Using the spin of an open shell in a 2-RDM bound: 6 electrons in 6 orbitals of triplet propiolactone with its C2–C3 bond stretched to 2.20 Å

Triplet propiolactone (C₃H₄O₂, SMILES O=C1CCO1, with its heavy atoms numbered from the left), with its C2–C3 bond stretched from 1.64 to 2.20 Å. Bond lengths in Å: O1–C2 1.20; C2–O5 1.37. We keep 6 electrons in 6 localized ROHF/6-31G orbitals of the triplet, and freeze the other 32. Filled in the mean field: 1 = σ(C2–O5), 2 = π(O1–C2). Half filled: 3 = p(O1) − sp(C2), 4 = p(C3). Empty: 5 = π*(O1–C2), 6 = σ*(C2–O5).

H = Σ h_pq E_pq + ½ Σ (pq|rs)(E_pq E_rs − δ_qr E_ps), where E_pq = a_p†a_q + b_p†b_q, and a and b annihilate up and down electrons. Our bounds are for this finite model, defined by these rounded integrals, with h_pq = h_qp, (pq|rs) = (qp|rs) = (rs|pq) and all others zero. Repulsion integrals under 12 were replaced by their mean field. All energies are in millihartree.
h11 = −3209, h22 = −2460, h33 = −2337, h44 = −1631, h55 = −2230, h66 = −2105, h12 = −7, h13 = 36, h14 = −27, h15 = 17, h16 = −140, h24 = −21, h25 = 155, h34 = −66, h35 = −21, h36 = 3, h45 = −162, h46 = 57, h56 = 47
(11|11) = 787, (11|22) = 331, (11|33) = 464, (11|44) = 261, (11|55) = 455, (11|66) = 678, (22|22) = 601, (22|33) = 407, (22|44) = 240, (22|55) = 501, (22|66) = 383, (33|33) = 552, (33|44) = 240, (33|55) = 483, (33|66) = 475, (44|44) = 528, (44|55) = 267, (44|66) = 256, (55|55) = 553, (55|66) = 485, (66|66) = 654
(13|13) = 51, (15|15) = 28, (16|16) = 158, (23|23) = 15, (24|24) = 18, (25|25) = 139, (35|35) = 40, (36|36) = 52, (45|45) = 23, (56|56) = 29
(11|13) = 56, (11|14) = 30, (11|16) = −43, (11|25) = −97, (11|34) = 12, (11|36) = −87, (11|45) = 27, (11|46) = −29, (22|13) = −21, (22|16) = 60, (22|24) = 56, (22|25) = 97, (22|36) = 53, (22|45) = 56, (33|13) = −51, (33|16) = 55, (33|25) = −60, (33|36) = 14, (33|45) = 34, (33|46) = −14, (44|12) = 12, (44|15) = −17, (44|24) = −35, (44|25) = −13, (44|35) = 23, (44|45) = −57, (44|46) = 21, (44|56) = −20, (55|13) = −34, (55|16) = 86, (55|24) = 22, (55|25) = −36, (55|36) = 23, (55|45) = 41, (55|46) = −12, (66|13) = 37, (66|14) = 21, (66|25) = −81, (66|36) = −42, (66|45) = 33, (66|46) = −26
(12|15) = −15, (12|56) = −14, (13|16) = −62, (13|25) = 12, (13|36) = −18, (14|16) = −12, (15|26) = −12, (15|35) = −22, (15|56) = 24, (16|25) = −28, (16|36) = 45, (23|35) = −16, (24|25) = 36, (24|45) = 14, (25|36) = 23, (25|45) = 14, (26|56) = −13

How cheaply can we narrow the window on the energy E of the lowest triplet, and how much comes from its spin alone? The variational 2-RDM (two-electron reduced density matrix) lower bound, or bootstrap, is a semidefinite program. Its unknowns are the one- and two-body moments (expectation values), and it minimizes ⟨H⟩ under conditions that the true state meets. The moments that it finds, the minimizer, need not be those of any state. They can be taken real, and averaged over spin rotations. For an open shell, averaging over rotations makes the program smaller but the bound weaker. We start with the sum rules ⟨N⟩ = 6, ⟨E_pq N⟩ = 6⟨E_pq⟩ and ⟨S²⟩ = 2, and with ⟨O†O⟩ ≥ 0 for every O that removes two electrons (the P condition), adds two (Q) or moves one (G). Our plan from the start is to take the state with Sz = S in place of the average over rotations. In the first step we compare that with some cheap conditions, and then we set a target for the gap. At each later step we try further conditions, going on to larger ones, up to a limit, if none gains much. We shortlist them by their results, and from that list keep the cheapest that meets the target, or else the cheapest that gains at least nine tenths as much as the best.

For orbital 1, say, α1 = a1†a1, β1 = b1†b1, α1′ = 1 − α1, n1 = E11, m1 = 2 − n1, S1 is its spin, and s1 and d1 project on single and double occupation. A configuration lists the number of electrons in each orbital. The upper bound comes from a trial state, here the lowest triplet eigenvector, at −9736.800. Its main configurations, with their weights rounded down, are 221100 95.6%, 201120 2.0%, 211110 0.87%, 021102 0.47%, 201210 0.24%, 022101 0.11%. Numbers are computed in floating point unless they are called proved. Proved bounds are rounded outwards. Unproved energies and gains can be off by 1 in their last digit, as we round them so that they add up. Working uses the printed numbers, an expectation value given without working uses the unrounded moments, and a 0 may be a small number rounded.

Step 1. P, Q and G give −9748.533, which leaves a gap of 11.733. We show a few of the moments, rounded, in units of 10⁻⁴. We mostly pick ones that differ a lot from the trial state's, or that a test below depends on.
moment | meaning | trial state | minimizer
d5 | π*(O1–C2) doubly occupied | 221 | 333
m1n5 | holes in σ(C2–O5) times electrons in π*(O1–C2) | 33 | 326
S2·S3 | spin correlation of π(O1–C2) and orbital 3 | −30 | 56
S2·S4 | spin correlation of π(O1–C2) and p(C3) | 22 | 124
S3·S5 | spin correlation of orbital 3 and π*(O1–C2) | 26 | 127
E52² | a pair from π(O1–C2) to π*(O1–C2) | −2848 | −3137
E61² | a pair from σ(C2–O5) to σ*(C2–O5) | −1397 | −1640
Against the trial state, the minimizer changes the terms of H that move no electrons by +16.51. Among the others, it saves most on moving a pair from π(O1–C2) to π*(O1–C2) (−4.02), then a pair from σ(C2–O5) to σ*(C2–O5) (−3.84), then an electron from π(O1–C2) to π*(O1–C2) (−3.38).

In this step we search separately for inequalities that involve the total spin, and reserve up to two numbered tests for them, even if other kinds of test promise more. To find the other numbered tests, we scan thousands of simple inequalities at the minimizer, and pick a few that it breaks, favouring short ones with a large estimated gain.

(1) While π(O1–C2) holds one electron, the other orbitals have spin ½ or 3/2, to make 1 in all. Then S2·S = ½(S² + S2² − (S − S2)²) is 1 or −½. So S2·S ≤ s2.
⟨S2·S⟩ = ⟨¾ s2 + S1·S2 + S2·S3 + S2·S4 + S2·S5 + S2·S6⟩ = ¾(115) + (−19) + 56 + 124 + (−47) + 9 ≈ 209
⟨s2 − S2·S⟩ = 115 − 209 = −94, which is impossible. The trial state gives 61. Mixing in 94/155 ≈ 61% of the trial state would repair it, so alone it can close at most that much of the gap.

(2) Let T = S2 + S5, the spin of π(O1–C2) and π*(O1–C2), and R = S − T. They must couple to spin 1, so T·S = ½(S² + T² − R²) is 0 if T² = 0, and otherwise has these ranges: T² = ¾, −½ to 1; T² = 2, −1 to 2. So 4 T² − 3 T·S ≥ 0.
⟨T²⟩ = ⟨¾ s2 + ¾ s5 + 2 S2·S5⟩ = ¾(115) + ¾(97) + 2(−47) = 65
⟨T·R⟩ = ⟨S1·S2 + S2·S3 + S2·S4 + S2·S6 + S1·S5 + S3·S5 + S4·S5 + S5·S6⟩ = −19 + 56 + 124 + 9 + 12 + 127 + (−8) + 9 = 310
With T·S = T² + T·R, ⟨4 T² − 3 T·S⟩ = ⟨T² − 3 T·R⟩ = 65 − 3(310) = −865, which is impossible. The trial state gives 162. So alone it can close at most 865/1027 ≈ 84% of the gap.

(3) The spin of orbital 3 can couple to π*(O1–C2) only while that holds one electron, and S3·S5 is −¾ in a singlet and ¼ in a triplet. So S3·S5 ≤ ¼ s5.
⟨¼ s5 − S3·S5⟩ = ¼(97) − 127 ≈ −103, which is impossible. The trial state gives 8.5.

Erdahl's T1 condition is ⟨O†O + OO†⟩ ≥ 0 for any sum O of products of three annihilators. The three-body terms cancel. T2 is like T1, but for products of a creator followed by two annihilators. T2′ extends T2 by letting each of its two squares add its own single annihilators, on any of the same orbitals, to O. Braces limit O to some orbitals. Three sets in braces give the orbitals for each of O's three factors. Doublet or quartet limits O to that spin. We can ask that a few orbitals have a positive reduced density matrix, with only the electron numbers and spins that the other orbitals can complete. Its higher moments are new unknowns, shared with any other condition on those orbitals.
A condition's cost is its number of Lagrange multipliers: one for an equation or inequality, and r(r + 1)/2 for each spin block with r rows, which makes 2034 for P, Q and G. Its least eigenvalue is that of its matrix at the current minimizer, in the moments' units, with a row for each distinct product of operators. Its gain is the rise in the bound when we add it and solve again. A density matrix has a row for each allowed state. Higher moments are chosen to make the least eigenvalue as large as possible, even where kept conditions share them.
Instead of averaging over rotations, we can take the member |ψ⟩ of the multiplet with Sz = S. Its up and down moments are then separate unknowns, the sum rules say that N↑ − 4, N↓ − 2 and S₊ = Σ a_p†b_p annihilate it, and each block has one change in Sz instead of one spin.
To search for good orbitals for a type of condition, we estimate the gains of many choices, solve with up to three of the most promising, and list the best. Other candidates may just take the orbitals of a numbered test. In all we solve with 17 conditions, and list 10.
condition | cost | least eigenvalue | gain
(3) alone | 1 | – | 0.744
(2) alone | 1 | – | 0.697
(1) alone | 1 | – | 0.123
(1) for every choice of orbitals | 6 | – | 0.230
(2) for every choice of orbitals | 15 | – | 0.826
T2′ on {3,5} | 81 | −126 | 0.581
density matrix of {1,2,3,5} | 813 | −5.1 | 4.699
doublet T1 on {1,2,5}{2,3,6}{1,3,4,5,6} | 1431 | −189 | 8.146
T1 on {1,2,5}{3,5,6}{2,3,4,5,6} | 1446 | −194 | 7.615
P, Q and G for Sz = S | 5772 | – | 8.944
Taking Sz = S gains most in this table, but we put a low cap on the others' cost. Adding all of T1 instead would gain 9.322 at a cost of 2695. As planned, we take Sz = S from now on, and the gap falls to 2.789. We set a target of 0.4.

Step 2.
moment | meaning | trial state | minimizer
m1m2 | holes in σ(C2–O5) times holes in π(O1–C2) | 19 | 132
m2n5 | holes in π(O1–C2) times electrons in π*(O1–C2) | 1010 | 1068
α3 − β3 | spin density of orbital 3 | 9887 | 9854
α5 − β5 | spin density of π*(O1–C2) | 97 | 128
E51E62 | electrons from σ(C2–O5) to π*(O1–C2) and from π(O1–C2) to σ*(C2–O5) | 177 | 506

The negative eigenvalues of the whole T1 matrix, over spin orbitals, add up to −591 in those units, with most weight on products of the orbitals 156 (11%), 126 (8%), 136 (7%) and 235 (6%). Those of T2 add up to −2829, led by 2†16 (4%), 5†16 (4%), 5†25 (4%) and 1†15 (3%).

(4) This tests the amplitude for moving an electron from p(C3) to π*(O1–C2) with the T1 operators u = a2b2b5, v = a2b2b4 and w = b1a3b5, writing (u,v) for ⟨u†v + vu†⟩.
(u,u) = ⟨α2β2β5 + α2′β2′β5′⟩ = ⟨β5 + α2′β2′ − α2′β5 − β2′β5⟩ = 249 + 244 − 222 − 245 = 26
(v,v) = ⟨α2β2β4 + α2′β2′β4′⟩ = ⟨β4 + α2′β2′ − α2′β4 − β2′β4⟩ = 63 + 244 − 27 − 63 = 217
(w,w) = ⟨β1α3β5 + β1′α3′β5′⟩ = ⟨β1′ − β1′α3 − β1′β5 + α3β5⟩ = 95 − 62 − 36 + 228 = 225
(u,v) = ⟨b5†b4 − b5†b4α2′ − b5†b4β2′⟩ = 91 − 76 − 90 = −75
(u,w) = ⟨−a3†b1†b2a2⟩ = 48
(v,w) = 0
For O = 6u + 2v − w, (O,O) = 36(26) + 4(217) + 225 + 24(−75) − 12(48) − 4(0) = −347, which is impossible. The trial state gives 106.

Spin-resolved P, Q and G count only the part of O|ψ⟩ whose spin equals its Sz = M ≥ 0. With O′ = [S₊, O] and O″ = [S₊, O′], its squared norm is ⟨O†O⟩ − ⟨O′†O′⟩/(2M + 2) + ⟨O″†O″⟩/(2(2M + 2)(2M + 3)).
We solve with 15 conditions, and list 10.
condition | cost | least eigenvalue | gain
(4) with any coefficients | 6 | −9.5 | 0.128
T2 on {1,3} | 116 | −4.3 | 0.012
T2′ on {1,3} | 216 | −5.9 | 0.021
T1 on {1,2}{2,3}{4,5} | 462 | −14 | 0.313
T2 on {2,5}†{1,3,6}{1,3,6} | 642 | −36 | 1.037
spin-resolved P | 906 | −3.1 | 0.025
spin-resolved Q | 906 | −2.3 | 0.040
T1 on {1,2,5}{1,2,5}{2,3,5,6} | 1178 | −34 | 1.377
T2′ on {2,5}†{1,3,6}{1,3,6} | 1232 | −37 | 1.070
spin-resolved G | 3960 | −12 | 0.242
We keep T1 on {1,2,5}{1,2,5}{2,3,5,6}, and the gap falls to 1.412.

Step 3.
moment | meaning | trial state | minimizer
m1m2 | holes in σ(C2–O5) times holes in π(O1–C2) | 19 | 97
m2n5 | holes in π(O1–C2) times electrons in π*(O1–C2) | 1010 | 1049
α2 − β2 | spin density of π(O1–C2) | 56 | 74
α3 − β3 | spin density of orbital 3 | 9887 | 9862
E51E62 | electrons from σ(C2–O5) to π*(O1–C2) and from π(O1–C2) to σ*(C2–O5) | 177 | 350

The negative eigenvalues of T1 add up to −266, led by 136 (9%), 156 (8%), 126 (8%) and 256 (5%). Those of T2 add up to −1222, led by 5†16 (4%), 2†16 (4%), 1†16 (4%) and 5†25 (4%).

(5) This tests the amplitude for moving two electrons from π(O1–C2) to p(C3) and π*(O1–C2) with the T1 operators u = a2b2b5, v = b1a3b5, w = a1b1b5 and x = b4a5b5.
(u,u) = ⟨α2β2β5 + α2′β2′β5′⟩ = ⟨β5 + α2′β2′ − α2′β5 − β2′β5⟩ = 28
(v,v) = ⟨β1α3β5 + β1′α3′β5′⟩ = ⟨β1′ − β1′α3 − β1′β5 + α3β5⟩ = 232
(w,w) = ⟨α1β1β5 + α1′β1′β5′⟩ = ⟨β5 + α1′β1′ − α1′β5 − β1′β5⟩ = 279
(x,x) = ⟨β4α5β5 + β4′α5′β5′⟩ = ⟨1 − β4 − α5 − β5 + β4α5 + β4β5 + α5β5⟩ = 9613
(u,v) = ⟨−a3†b1†b2a2⟩ = 38
(u,w) = ⟨a2†b2†b1a1⟩ = 19
(u,x) = ⟨−a5†b4†b2a2⟩ = 507
(v,w) = ⟨a3†a1β1′ − a3†a1β5⟩ = −25
(v,x) = ⟨a5†b4†b1a3⟩ = −6
(w,x) = ⟨−a5†b4†b1a1⟩ = −13
For O = 20u − 3v − 2w − x, (O,O) = 400(28) + 9(232) + 4(279) + 9613 − 120(38) − 80(19) − 40(507) + 12(−25) + 6(−6) + 4(−13) = −2731, which is impossible. The trial state gives 478. So alone it can close at most 2731/3209 ≈ 85% of the gap.

We solve with 22 conditions, and list 12. From a long list like this one we also drop some at random, but never the best of all.
condition | cost | least eigenvalue | gain
(5) alone | 1 | – | 0.087
T1 on {1,3,6} | 92 | −5.4 | 0.116
T2 on {1,2} | 116 | 7.0 | 0.000
T1 on {5}{1,2,4}{1,2,3,5} | 594 | −7.8 | 0.123
spin-resolved Q | 906 | −1.9 | 0.016
spin-resolved P | 906 | −2.3 | 0.026
T2′ on {2,5}†{1,6}{1,3,6} | 1098 | −11 | 0.180
T2′ on {2,5}†{1,3,6}{1,3,6} | 1232 | −12 | 0.185
T1 on {5}{1,2,4,5}{1,2,3,5,6} | 1280 | −8.2 | 0.230
T2′ on {1,3,6} | 1896 | −6.6 | 0.080
T1 on {1,2,3,5,6} | 2660 | −12 | 0.798
spin-resolved G | 3960 | −3.6 | 0.074
We keep T1 on {1,2,3,5,6}, and the gap falls to 0.614.

Step 4.
moment | meaning | trial state | minimizer
m1m2 | holes in σ(C2–O5) times holes in π(O1–C2) | 19 | 76
α3 − β3 | spin density of orbital 3 | 9887 | 9870
α4 − β4 | spin density of p(C3) | 9917 | 9901
E54 | an electron from p(C3) to π*(O1–C2) | −68 | −45
E61² | a pair from σ(C2–O5) to σ*(C2–O5) | −1397 | −1418
Against the trial state, the minimizer changes the terms of H that move no electrons by +1.33. Among the others, it saves most on moving a pair from σ(C2–O5) to σ*(C2–O5) (−0.33), then two electrons from σ(C2–O5) and π(O1–C2) to π*(O1–C2) and σ*(C2–O5) (−0.24), then an electron from π(O1–C2) to π*(O1–C2) (−0.20).

The negative eigenvalues of T1 add up to −152, led by 256 (10%), 134 (9%), 144 (7%) and 156 (6%). Those of T2 add up to −637, led by 6†14 (4%), 6†16 (4%), 1†16 (3%) and 1†25 (3%).

(6) This tests the amplitude for moving an electron from p(C3) to π*(O1–C2) with the T1 operators u = b1a4b4, v = b1a4b5 and w = b1b4a5.
(u,u) = ⟨β1α4β4 + β1′α4′β4′⟩ = ⟨β1′ − β1′α4 − β1′β4 + α4β4⟩ = 88 − 81 − 16 + 34 = 25
(v,v) = ⟨β1α4β5 + β1′α4′β5′⟩ = ⟨β1′ − β1′α4 − β1′β5 + α4β5⟩ = 88 − 81 − 14 + 238 = 231
(w,w) = ⟨β1β4α5 + β1′β4′α5′⟩ = ⟨β1′ − β1′β4 − β1′α5 + β4α5⟩ = 88 − 16 − 30 + 54 = 96
(u,v) = ⟨−b5†b4β1′ + b5†b4α4⟩ = −1 + 84 = 83
(u,w) = ⟨a5†a4β1′ − a5†a4β4⟩ = −4 − 12 = −16
(v,w) = ⟨−a4†b5†b4a5⟩ = −18
For O = 9u − 3v + w, (O,O) = 81(25) + 9(231) + 96 − 54(83) + 18(−16) − 6(−18) = −462, which is impossible. The trial state gives 198. So alone it can close at most 462/660 ≈ 70% of the gap.

We solve with 18 conditions, and list 12.
condition | cost | least eigenvalue | gain
(6) alone | 1 | – | 0.015
(6) for every choice of orbitals | 120 | – | 0.015
density matrix of {4,5,6} | 205 | – | 0.040
T2′ on {5,6}†{4}{2,4,5,6} | 854 | −6.6 | 0.023
spin-resolved P | 906 | −0.79 | 0.008
spin-resolved Q | 906 | −0.53 | 0.003
T2 on {4,5,6} | 1422 | −6.1 | 0.021
T2′ on {4,5,6} | 1896 | −6.3 | 0.022
T1 on {1,2,3,4,5} | 2660 | −8.1 | 0.208
spin-resolved G | 3960 | −2.1 | 0.045
T2′ on {1,2,3,4,5,6}†{1,4}{1,4,6} | 6504 | −3.4 | 0.029
T2 on {1,3,5,6}†{4,5,6}{1,4,5,6} | 7740 | −7.7 | 0.048
We keep T1 on {1,2,3,4,5}, and the gap falls to 0.406.

Step 5.
moment | meaning | trial state | minimizer
m1m2 | holes in σ(C2–O5) times holes in π(O1–C2) | 19 | 48
m2n6 | holes in π(O1–C2) times electrons in σ*(C2–O5) | 28 | 58
α3 − β3 | spin density of orbital 3 | 9887 | 9875
α4 − β4 | spin density of p(C3) | 9917 | 9905
E52 | an electron from π(O1–C2) to π*(O1–C2) | −642 | −644

The negative eigenvalues of T2 add up to −300, led by 6†16 (5%), 1†16 (4%), 2†16 (4%) and 5†16 (3%).

We solve with 10 conditions, and list 7.
condition | cost | least eigenvalue | gain
density matrix of {1,4,6} | 205 | – | 0.019
spin-resolved P | 906 | −0.36 | 0.003
spin-resolved Q | 906 | −0.35 | 0.002
T2 on {1,2,3} | 1422 | 2.2 | 0.000
spin-resolved G | 3960 | −2.1 | 0.023
T2′ on {1,2,3,4,5,6}†{1,5,6}{1,5,6} | 7482 | −1.5 | 0.014
T2 on {1,3,5,6}†{4,5,6}{1,4,5,6} | 7740 | −1.7 | 0.004
The last addition has cut the gain of T2 on {1,3,5,6}†{4,5,6}{1,4,5,6} from 0.048 to 0.004. We keep the density matrix of {1,4,6}, and the gap falls to 0.387.

That meets the target. All three spin-resolved conditions, in place of our additions, would leave 2.515. Leaving out each addition in turn would lose 0.000, 0.613, 0.185 and 0.019. So T1 on {1,2,5}{1,2,5}{2,3,5,6}, the costliest that the target can spare, could now be dropped, which would save 1178 and leave a gap of 0.387. For comparison, P, Q and G for Sz = S would leave 0.095 with all of T1 at a cost of 8610, or 0.007 with all of T2′ at a cost of 109632.

For the conditions that we kept, the Lagrange multipliers write H as a constant plus terms with nonnegative expectation values (a sum-of-squares certificate, too long to print). Rounding them and the trial state, checking in exact arithmetic and rounding the result outwards proves −9737.188 ≤ E ≤ −9736.799.
Evaluating the certificate in the trial state shows where the remaining gap is, rounded so as to add up: 0.014 in P, 0.023 in Q, 0.150 in G, 0.129 in T1 on {1,2,3,5,6}, 0.050 in T1 on {1,2,3,4,5} and 0.021 in the density matrix of {1,4,6}. The other condition has under 0.001.